Diamagnetism and the Landau bound combined

(a) A particle in the plane has H = Π² + V, where Π = p − A and ħ = 2m = 1. The field curl A is B = 6r + 6, and V = 2r⁴ + r². Enclose its lowest energy E₀ over all angular momenta.
(b) As in (a), with V = 2r⁴ + 3r².

Bounds are rounded outwards (lower ones down, upper ones up). Gaps and percentages come from the rounded numbers as printed.

(a) As [Π₁, Π₂] = iB, Π² − B is a square. By the diamagnetic inequality also Π² ≥ div W − W² for any radial field W, with div W = W′ + W/r. Mixing them in shares θ and 1 − θ gives H ≥ U = V + θB + (1 − θ)(div W − W²).

θ = 1 has U = 2r⁴ + r² + 6r + 6, and so E₀ ≥ 6.

θ = 0 with W = 2r has
  U = 2r⁴ + r² + (4 − 4r²) = 2r⁴ − 3r² + 4
  U − 23/8 = 2r⁴ − 3r² + 9/8 = 2(r² − 3/4)² ≥ 0
so E₀ ≥ 23/8 = 2.875.

θ = 9/10 with W = 7r + 1 has
  U = 2r⁴ + r² + (9/10)(6r + 6) + (1/10)(−49r² − 14r + 13 + 1/r) = 2r⁴ − 39r²/10 + 4r + 67/10 + 1/(10r)
  r(U − 47/6) = 2r⁵ − 39r³/10 + 4r² − 17r/15 + 1/10 = (r − 1/5)²[(r − 2/3)²(2r + 52/15) + 11r/150 + 259/270] + r²/250 + 49r/3750 ≥ 0
so E₀ ≥ 47/6 > 7.833.

Upper bound. Take A azimuthal, of size 2r² + 3r. Radial states see the potential 6r⁴ + 12r³ + 10r². The state ψ = e^(−a²r²/2) has ⟨rⁿ⁺²⟩/⟨rⁿ⟩ = (n + 2)/(2a²) and ⟨r⟩ = √π/(2a), and kinetic energy a². So ⟨H⟩ = a² + 12/a⁴ + 9√π/a³ + 10/a², which has a minimum near a = 2.25, and a = 9/4 gives E₀ ≤ 81/16 + 1024/2187 + 64√π/81 + 160/81 < 8.907.

So 7.833 ≤ E₀ ≤ 8.907, a gap of 13% of ⟨Π²⟩ (8.53). Numerically (uncertified) E₀ ≈ 8.8848. On the same scale the lower bounds 6.000, 2.875 and 7.833 miss it by 34%, 70% and 12%, and the upper by 0.26%.

(b) θ = 1 has U = 2r⁴ + 3r² + 6r + 6, and so E₀ ≥ 6.

θ = 0 with W = 2r has
  U = 2r⁴ + 3r² + (4 − 4r²) = 2r⁴ − r² + 4
  U − 31/8 = 2r⁴ − r² + 1/8 = 2(r² − 1/4)² ≥ 0
so E₀ ≥ 31/8 > 3.87.

θ = 3/4 with W = 5r + 1/2 has
  U = 2r⁴ + 3r² + (3/4)(6r + 6) + (1/4)(−25r² − 5r + 39/4 + 1/(2r)) = 2r⁴ − 13r²/4 + 13r/4 + 111/16 + 1/(8r)
  r(U − 8) = 2r⁵ − 13r³/4 + 13r²/4 − 17r/16 + 1/8 = (r − 1/3)²[(r − 1/2)²(2r + 10/3) + r/48 + 7/24] + 11r³/48 + 11r²/108 ≥ 0
so E₀ ≥ 8.

Upper bound. Take A azimuthal, of size 2r² + 3r. Radial states see the potential 6r⁴ + 12r³ + 12r². The state ψ = e^(−a²r²/2) has ⟨rⁿ⁺²⟩/⟨rⁿ⟩ = (n + 2)/(2a²) and ⟨r⟩ = √π/(2a), and kinetic energy a². So ⟨H⟩ = a² + 12/a⁴ + 9√π/a³ + 12/a², which has a minimum near a = 2.28, and a = 7/3 gives E₀ ≤ 49/9 + 972/2401 + 243√π/343 + 108/49 < 9.31.

So 8.00 ≤ E₀ ≤ 9.31, a gap of 15% of ⟨Π²⟩ (8.55). Numerically (uncertified) E₀ ≈ 9.278. On the same scale the lower bounds 6.00, 3.87 and 8.00 miss it by 38%, 63% and 15%, and the upper by 0.37%.